Local energies of the spin-(3/2, ½) XXZ chain with single-ion anisotropy

Each cell n ∈ ℤ has spins aₙ and bₙ of lengths 3/2 and ½ (ħ = 1), and

H = Σₙ [aˣₙbˣₙ + aʸₙbʸₙ + bˣₙaˣₙ₊₁ + bʸₙaʸₙ₊₁ + 0.25 (aᶻₙbᶻₙ + bᶻₙaᶻₙ₊₁) + 0.5 (aᶻₙ)²].

Bound the ground-state energy per cell, e, by Barta's inequality with Jastrow functions.

Bounds are rounded outwards (lower ones down, upper ones and ⟨H⟩ up). Gaps come from the printed bounds.

Turning every aₙ by π about z leaves no positive off-diagonal element. The ground state is then nonnegative, so for any ψ > 0, e is an average of the local energy Hψ/ψ per cell over configurations, and at least its minimum. For spins of length s and z component m, put ψ = φ Π √binomial(2s, s + m). A step from m to m ± 1 then contributes s ∓ m in place of a square root. A pattern lists the sites in the order a₁, b₁, a₂, … and repeats. Single and double arrows are m = ±½ and ±3/2.

For φ = 1 the local energy is 1.5 on ⇑↑, −2.25 on ⇑↓, −0.75 on ↑↑, −2 on ↑↓ and −2.125 on ⇑↓↑↓, and a search of all patterns finds nothing lower than −2.25.

For φ = Πₙ u^((aᶻₙ)²), lowering aᶻₙ and raising bᶻₙ multiplies φ by u^(−2aᶻₙ + 1); lowering bᶻₙ and raising aᶻₙ₊₁, by u^(2aᶻₙ₊₁ + 1) (with the values before the move).

pattern | local energy | at u = 3/2
⇑↑ | 1.5 | 1.5000
⇑↓ | 0.75 − 3u⁻² | −0.5833
↑↑ | 0.25 − u² | −2.0000
↑↓ | −2 | −2.0000
↑↑↑↓ | −0.875 − 0.5u² | −2.0000

Each piece of the local energy depends on at most two consecutive spins, so a configuration is a path through overlapping words, and the lowest is a cycle. The table shows a few, including the lowest from a search of them all, the pattern ↑↑, so e ≥ −2.

For φ = Πₙ u^((aᶻₙ)²) v^(2 (aᶻₙbᶻₙ + bᶻₙaᶻₙ₊₁)), lowering aᶻₙ and raising bᶻₙ multiplies φ by u^(−2aᶻₙ + 1) v^(−2bᶻₙ₋₁ + 2aᶻₙ + 2aᶻₙ₊₁ − 1); lowering bᶻₙ and raising aᶻₙ₊₁, by u^(2aᶻₙ₊₁ + 1) v^(−2aᶻₙ − 2aᶻₙ₊₁ + 2bᶻₙ₊₁ − 1).

pattern | local energy | at u = 9/10, v = 9/10
⇑↑ | 1.5 | 1.5000
⇑↓ | 0.75 − 3u⁻²v⁶ | −1.2183
↑↑ | 0.25 − u²v⁻² | −0.7500
↑↓ | −2v² | −1.6200
↑↑↓↓ | 0.125 − v⁻² − 0.5u²v⁻² | −1.6096
↑↑⇓↑↑↓ | −1/3 − u⁻²v² − (1/3)u² | −1.6033

With words of four spins, the search finds no cycle below the pattern ↑↓, so e ≥ −1.62.

A matrix-product state of bond dimension 32 gives e ≤ −1.463. Each row below optimizes one factor for every product of z components of its type and of even degree. Distances count places in the order above. The factors printed above were simplified, so a row of the same type can do better. A gap is the distance to −1.463 as a fraction of that bound's depth below the infinite-temperature energy of 0.625.

products | factors | e ≥ | gap | some lowest patterns | ⟨H⟩ in ψ | time
one site | 1 | −2 | 26% | ↑↓, ⇓↑ | −1.088 | 0.01 s
pairs, distance ≤ 1 | 3 | −1.611 | 7.1% | ↑↓, ↓↑, ↑↑↓↓ | −1.319 | 0.01 s
pairs, distance ≤ 2 | 5 | −1.583 | 5.7% | ↑↓, ↓↑, ⇑↑⇓↓ | −1.332 | 0.02 s
pairs, distance ≤ 3 | 7 | −1.527 | 3.1% | ↑↓, ↓↑, ↑↑↓↑↓↓ | −1.423 | 0.1 s
pairs, distance ≤ 4 | 9 | −1.524 | 2.9% | ↑↓, ↓↑, ⇑↑↑↓⇓↓ | not computed | 0.7 s
degree ≤ 4, distance ≤ 2 | 13 | −1.569 | 5.1% | ⇑↓, ↑↓, ↓↑ | −1.264 | 0.4 s
degree ≤ 4, distance ≤ 3 | 25 | −1.518 | 2.6% | ↑↓, ↓↑, ⇑↑↓↓↓↓ | −1.426 | 1 s

So local energies and that state give −1.518 ≤ e ≤ −1.463. The lower bound comes from the optimized factors of the row “degree ≤ 4, distance ≤ 3”, by a separate certificate that is not printed. For comparison, locally translation-invariant density matrices on six spins give e ≥ −1.509 (0.5 s), a gap of 0.046, which is 1.2 times narrower than the 0.055 of local energies. Altogether, with those density matrices, −1.509 ≤ e ≤ −1.463.